The vertical doublet–quartet gap of BeO⁺, by partitioning

BeO⁺ has a bond of 1.42 Å, with z pointing from Be to O. Ĥ is the Coulomb Hamiltonian of 7 electrons (4 more are frozen) in 8 orbitals: 3σ² 4σ² 1π³ of Hartree–Fock (ROHF) in cc-pVTZ, and the 4 virtual combinations closest to the ANO-RCC-MB space. Its rounded integrals define a finite-basis problem, not the continuum one. Energies are in mEh, with totals counted from E(ROHF) = −89.158 Eh. The spin-averaged Fock levels are 3σ −1517 (83% on O), 4σ −836 (95% on O), 1π −773/−501, 5σ −311 (99% on Be), 2π −124/−122 and 6σ 166 (79% on Be). Percentages are uncertified weights of orbitals on atoms and, below, of vectors in excitations i → a of the ROHF determinant (only the largest are listed). The active orbitals are then relaxed to minimize the mean energy of the two states below (CASSCF), and keep their names.

Bound G = E(quartet) − E(doublet) between the lowest states of each spin in these orbitals (labels in C₂v), from growing sets of perturbatively selected configurations. Bounds are rounded outwards. Widths are taken from the printed bounds; other table entries, intermediate steps and diagnostics use unrounded values.

As an exception, the bounds on G come from the printed bounds on the two energies. The Ritz bound U is rounded up.

Each set starts from the heaviest configuration in its spin's lowest state, as found by an untimed diagonalization. The kept configurations give a Ritz bound U, with residual r. Replacing Ĥ's block among the others by anything smaller gives a lower bound, as a small Schur complement. Two choices are a flat floor q, and a scaled diagonal U + κ(D − U), with D each configuration's mean energy. The best q and κ are found from that whole block, and proved by Cholesky factorizations. For small r, the scaled bound is usually about U − e₂/κ, where e₂ = Σr²/(D − U) is the second-order correction.

The doublet (588 ²B₂ states) starts from ROHF's occupations. Its largest second-order terms are 33.7 (4σ 1π → 2π 6σ), 31.2 (1π² → 2π²) and 8.39 (3σ 1π → 2π 6σ). With a residual norm of 433.24 and q = 113, the flat bound is 57.88 − √(55.12² + 433.24²) ≈ −378.9.
kept | ms | U | ‖r‖ | q | flat bound | e₂ | κ | scaled bound | state that limits κ
1 | 150 | 2.8 | 433 | 113 | −378.9 | 96.4 | 0.25 | −248.2 | 86% 4σ → 5σ
6 | 150 | −17.5 | 355 | 114 | −327.9 | 62.8 | 0.28 | −194.1 | 85% 4σ → 5σ
16 | 120 | −50.1 | 239 | 114 | −226.2 | 24.5 | 0.33 | −118.2 | 84% 4σ → 5σ
52 | 110 | −71.4 | 100 | 188 | −284.2 | 3.29 | 0.50 | −81.1 | 83% 4σ → 5σ
121 | 120 | −74.5 | 46.5 | 1095 | −76.7 | 0.600 | 0.65 | −75.6 | 38% 3σ 4σ → 5σ²
266 | 290 | −75.127 | 16.1 | 1096 | −75.384 | 0.0620 | 0.69 | −75.225 | 26% 4σ 1π → 5σ 2π
With 121 kept, the scaled bound is 0.41 under the uncertified −75.190, and the flat one 1.5. Plain U − e₂ is no bound: with 16 kept it gives −74.6, above that −75.190.

The quartet (352 ⁴A₂ states) starts from 1π → 5σ. Its largest second-order terms are 80.0 (1π² → 5σ 2π), 43.0 (4σ 1π → 5σ 6σ) and 22.2 (1π → 6σ). With a residual norm of 539.69 and q = 544, the flat bound is 367.36 − √(176.64² + 539.69²) ≈ −200.6.
kept | ms | U | ‖r‖ | q | flat bound | e₂ | κ | scaled bound | state that limits κ
1 | 44 | 190.8 | 540 | 544 | −200.6 | 216 | 0.35 | −150.7 | 61% 4σ 1π → 5σ²
6 | 47 | 117.3 | 357 | 547 | −111.0 | 75.6 | 0.44 | −35.5 | 61% 4σ 1π → 5σ²
13 | 43 | 72.9 | 243 | 549 | −64.0 | 22.5 | 0.58 | 32.5 | 47% 3σ 1π → 5σ²
35 | 40 | 60.9 | 186 | 549 | −74.9 | 11.5 | 0.58 | 40.4 | 48% 3σ 1π → 5σ²
79 | 50 | 50.9 | 82.6 | 1045 | 42.0 | 2.02 | 0.65 | 47.4 | 34% 4σ 1π² → 5σ² 2π
158 | 70 | 49.04 | 28.9 | 1450 | 48.39 | 0.221 | 0.71 | 48.71 | 35% 3σ 1π² → 5σ² 2π
With 79 kept, the scaled bound is 1.4 under the uncertified 48.803, and the flat one 6.8. Plain U − e₂ is no bound: with 13 kept it gives 50.4, above that 48.803. Ignoring the signs outside the kept 79, as Gershgorin's discs do, would cut κ from 0.65 to 0.23.

Factorizations show that no other symmetry of either spin in this space falls below its bound. Row by row, with the better lower bound, G lies in [−153.5, 439.0], [−18.0, 311.4], [82.6, 191.1], [111.8, 142.0], [121.9, 126.5] and [123.837, 124.265]. The last is [3.369, 3.382] eV, with a width of 0.35% of the uncertified |G| = 124.0 mEh. In this space the doublet is lower, as row 3 is the first to show.